Magnetization steps of spins 3/2 on a ring of 4 linked triangles

All 12 sites have spin s = 3/2. H = Σ J Sᵢ·Sⱼ over 16 bonds:
J = 1 on 1–2, 1–3, 1–12, 2–3, 3–4, 4–5, 4–6, 5–6, 6–7, 7–8, 7–9, 8–9, 9–10, 10–11, 10–12, 11–12
Bound the lowest energy E(S) of each total spin. With M the total Sᶻ, which M are provably the ground state's in H − hM?

Bounds on E(S) are rounded outwards (lower ones down, upper ones up). Gaps, steps and percentages come from the printed numbers.

The polarized state has E(18) = 16×2.25 = 36. A magnon Σ uᵢS⁻ᵢ lowers this by ε if εuᵢ = Σⱼ J sⱼ(uᵢ − uⱼ). Here Σⱼ J sⱼ is 4.5 on {1,3,4,6,7,9,10,12} and 3 on {2,5,8,11}, which leads to ε(ε − 3/2)(ε − 9/2)⁴(ε − 6)(ε − 15/2)(ε² − (15/2)ε + 9/2)² = 0. The largest ε is 7.5. With each spin split into 2s spins 1/2, magnons are bosons whose hard cores and SᶻSᶻ repulsion (J > 0) only raise the energy, so E(18 − k) ≥ 36 − 7.5k, and ε is the saturation field. A mode with this ε has u = 1 on {1,4,7,10} and −1 on {3,6,9,12}, and 0 elsewhere.

For S = 6, split H − 1.5M into solvable pieces, whose minima add up to a lower bound. S(A) sums the spins on the sites A, and a ⊗ b → c gives the sizes of two spins and of their sum. M′ is a piece's own M:
  S₁·S₁₂ is least at 3/2 ⊗ 3/2 → 0: −3.75; likewise S₃·S₄, S₆·S₇ and S₉·S₁₀
  0.5 S(1,2,3)² − 1.5M′ is least at spin 1/2: 0.5×0.75 − 1.5×(1/2) = −0.375; likewise S(4,5,6)², S(7,8,9)² and S(10,11,12)²
The pieces' fields total 1.5 on every site. Subtract the squares' s(s+1) terms, 22.5. The sum is −4×3.75 − 4×0.375 − 22.5 = −39, so at M = S, E(S) ≥ −39 + 1.5S.

A moment bound minimizes ⟨H⟩ requiring only ⟨O†O⟩ ≥ 0 for spin polynomials O of a given degree (at degree 3, scalars and vectors on connected sites), and that S² acts as S(S+1) in the moments used. From degree 2 it also uses two facts about a sector's lowest state: ⟨[H, Sᵢ·Sⱼ×Sₖ]⟩ = 0, and ⟨[O, [H, O]]⟩ ≥ 0 for O = Σ c Sᵢ·Sⱼ. At S = 6 the sizes are 12 (<0.1 s), 321 (0.5 s) and 831 (1 s) moments. Certified bounds on E(S), with the pieces retuned for each S:
S | multiplets | magnons ≥ | pieces ≥ | degree 1 ≥ | degree 2 ≥ | degree 3 ≥ | trial ≤
17 | 11 | 28.500 | 28.500 | 12.625 | 28.227 | 28.499 | 28.500
16 | 66 | 21.000 | 21.000 | 6.062 | 20.945 | 21.266 | 21.324
15 | 286 | 13.500 | 13.500 | −0.001 | 14.156 | 14.520 | 14.615
14 | 989 | 6.000 | 6.000 | −5.563 | 7.861 | 8.258 | 8.381
13 | 2871 | −1.500 | 0.500 | −10.625 | 2.059 | 2.475 | 2.626
12 | 7216 | −9.000 | −5.000 | −15.187 | −3.249 | −2.824 | −2.647
11 | 16,016 | −16.500 | −10.500 | −19.249 | −8.065 | −7.639 | −7.431
10 | 31,812 | −24.000 | −16.000 | −22.811 | −12.388 | −11.968 | −11.723
9 | 57,068 | −31.500 | −19.500 | −25.872 | −16.221 | −15.812 | −15.526
8 | 93,016 | −39.000 | −23.000 | −28.432 | −19.565 | −19.176 | −18.846
7 | 138,216 | −46.500 | −26.500 | −30.501 | −22.419 | −22.070 | −21.706
6 | 187,396 | −54.000 | −30.000 | −32.251 | −24.755 | −24.460 | −24.210
5 | 231,308 | −61.500 | −31.500 | −33.751 | −26.512 | −26.166 | −25.595
4 | 258,192 | −69.000 | −33.000 | −35.001 | −27.893 | −27.547 | −27.011
3 | 256,816 | −76.500 | −34.500 | −36.001 | −28.975 | −28.640 | −28.137
2 | 220,286 | −84.000 | −36.000 | −36.751 | −29.772 | −29.447 | −29.000
1 | 149,226 | −91.500 | −36.000 | −37.251 | −30.290 | −29.963 | −29.478
0 | 52,844 | −99.000 | −36.000 | −37.501 | −30.533 | −30.184 | −29.728

Relative to the spectrum's width, about 36 + 29.728 = 65.728, the worst gaps to the trial energies are 105% for magnons (at S = 0), 11% for pieces (at S = 2), 24% for degree 1 (at S = 17), 1.4% for degree 2 (at S = 5) and 0.87% for degree 3 (at S = 5).

M = S is lowest wherever its trial energy − hS is below the lower bound − hS′ of every other spin S′. That proves these steps below saturation:
  M = 6 between h = −24.21 + 26.166 = 1.956 and −22.07 + 24.21 = 2.14
  M = 11 between h = −7.431 + 11.968 = 4.537 and −2.824 + 7.431 = 4.607
  M = 12 between h = −2.647 + 7.639 = 4.992 and 2.475 + 2.647 = 5.122
  M = 13 between h = 2.626 + 2.824 = 5.45 and 8.258 − 2.626 = 5.632
  M = 14 between h = 8.381 − 2.475 = 5.906 and 14.52 − 8.381 = 6.139
  M = 15 between h = 14.615 − 8.258 = 6.357 and 21.266 − 14.615 = 6.651
  M = 16 between h = 21.324 − 14.52 = 6.804 and 28.5 − 21.324 = 7.176
  M = 17 between h = 28.5 − 21.266 = 7.234 and 36 − 28.5 = 7.5
The widest of these, at 8/9 of the full M, spans 5.0% of the saturation field. The table leaves M = 0, 1, 2, 3, 4, 5, 7, 8, 9 and 10 undecided.